The best order of 4 unequal parallel dipoles in a linear harmonic trap

4 classical particles move on the x axis: 2 of kind A (moment q = 1, trap energy 0.5x²), 1 of kind B (moment q = 2, trap energy x²) and 1 of kind C (moment q = 4, trap energy 0.5x²). A pair at distance r adds qq′/r³. Find the order in the ground state, and enclose its energy E₀.

Bounds, including the cost of other orders, are rounded outwards (lower ones down, upper ones up), and the closest rival's energy down and its slack up. Percentages come from the printed bounds.

Clusters first. Write each trap energy as kx²/2. The k total 5, so Lagrange's identity bounds the trap energy below by Σ_pairs kk′r²/10, and each pair can be minimized alone.
pair | number | energy | best r | minimum
AA | 1 | (1/10)r² + 1/r³ | 1.719 | 0.4924
AB | 2 | (1/5)r² + 2/r³ | 1.719 | 0.9847
AC | 2 | (1/10)r² + 4/r³ | 2.268 | 0.8573
BC | 1 | (1/5)r² + 8/r³ | 2.268 | 1.7145
So E₀ ≥ 5.89. The sum of a triple's three such pair energies has the minimum (certified as below) ABA 3.022 (×1), AAC 2.704 (×1), ABC 4.160 (×2). Each pair lies in 2 triples, and dividing the total by 2 gives E₀ ≥ 7.02.

In a fixed order each pair energy is convex in x′ − x, so it lies above its tangent at trial positions, a constant force 3qq′/r⁴. The particles then decouple. With G the net force on one from the others, minimizing kx²/2 − Gx gives E ≥ E_trial − Σ (kx − G)²/(2k) for that whole order. Take ABAC at −1.9, −0.54, 0.7, 2.29. For each later particle, a row gives the distance, the pair energy and the force on that particle.
A₁ | 1.36, 0.79508, 1.7539 | 2.6, 0.0569, 0.0656 | 4.19, 0.05438, 0.0389
B₂ | 1.24, 1.04897, 2.5378 | 2.83, 0.35296, 0.3742
A₃ | 1.59, 0.9951, 1.8776
particle | G | kx | slack
A₁ | −1.8584 | −1.9 | 0.00087
B₂ | −1.1581 | −1.08 | 0.0015
A₃ | 0.7258 | 0.7 | 0.00033
C₄ | 2.2907 | 2.29 | 2.5×10⁻⁷
The rows' pair energies sum to 0.90636 + 1.40193 + 0.9951, and the trap adds 4.96365. The minimum for ABAC is therefore in [8.2643, 8.2671].

trial for ABAC | lower | upper | gap/E₀
equal spacing 1.4 from −2, matched to the equilibrium | 4.6 | 8.5 | 47%
equilibrium rounded to 0.1 | 8.03 | 8.29 | 3.1%
equilibrium rounded to 0.01 | 8.2643 | 8.2671 | 0.034%
equilibrium rounded to 0.001 | 8.266809 | 8.266829 | 0.00024%
Measured from the final upper bound, the cluster bounds leave 29% and 15%.

The closest rival, AABC, taken at −2.02, −0.89, 0.35, 2.21, has the unbalanced forces −0.048, 0.062, 0.023, −0.037, so it can't go below its energy less its slack, 8.3234 − 0.0039 = 8.3195. Certifying all 6 orders (up to reflection) at their equilibria, in interval arithmetic, took under 0.01 s.
rank | order | spacings | E, at least
1 | ABAC | 1.35, 1.24, 1.59 | 8.266826
2 | AABC | 1.14, 1.24, 1.85 | 8.3231
3 | BAAC | 1.23, 1.04, 1.57 | 8.852
4 | ABCA | 1.34, 1.65, 1.50 | 10.04
5 | ACAB | 1.49, 1.41, 1.22 | 10.58
6 | AACB | 1.10, 1.39, 1.63 | 11.13
The first equilibrium's energy is at most 8.266827. So 8.266826 ≤ E₀ ≤ 8.266827, and the ground state is ABAC. Any inequivalent order costs at least 0.056 more, about 0.68% of E₀.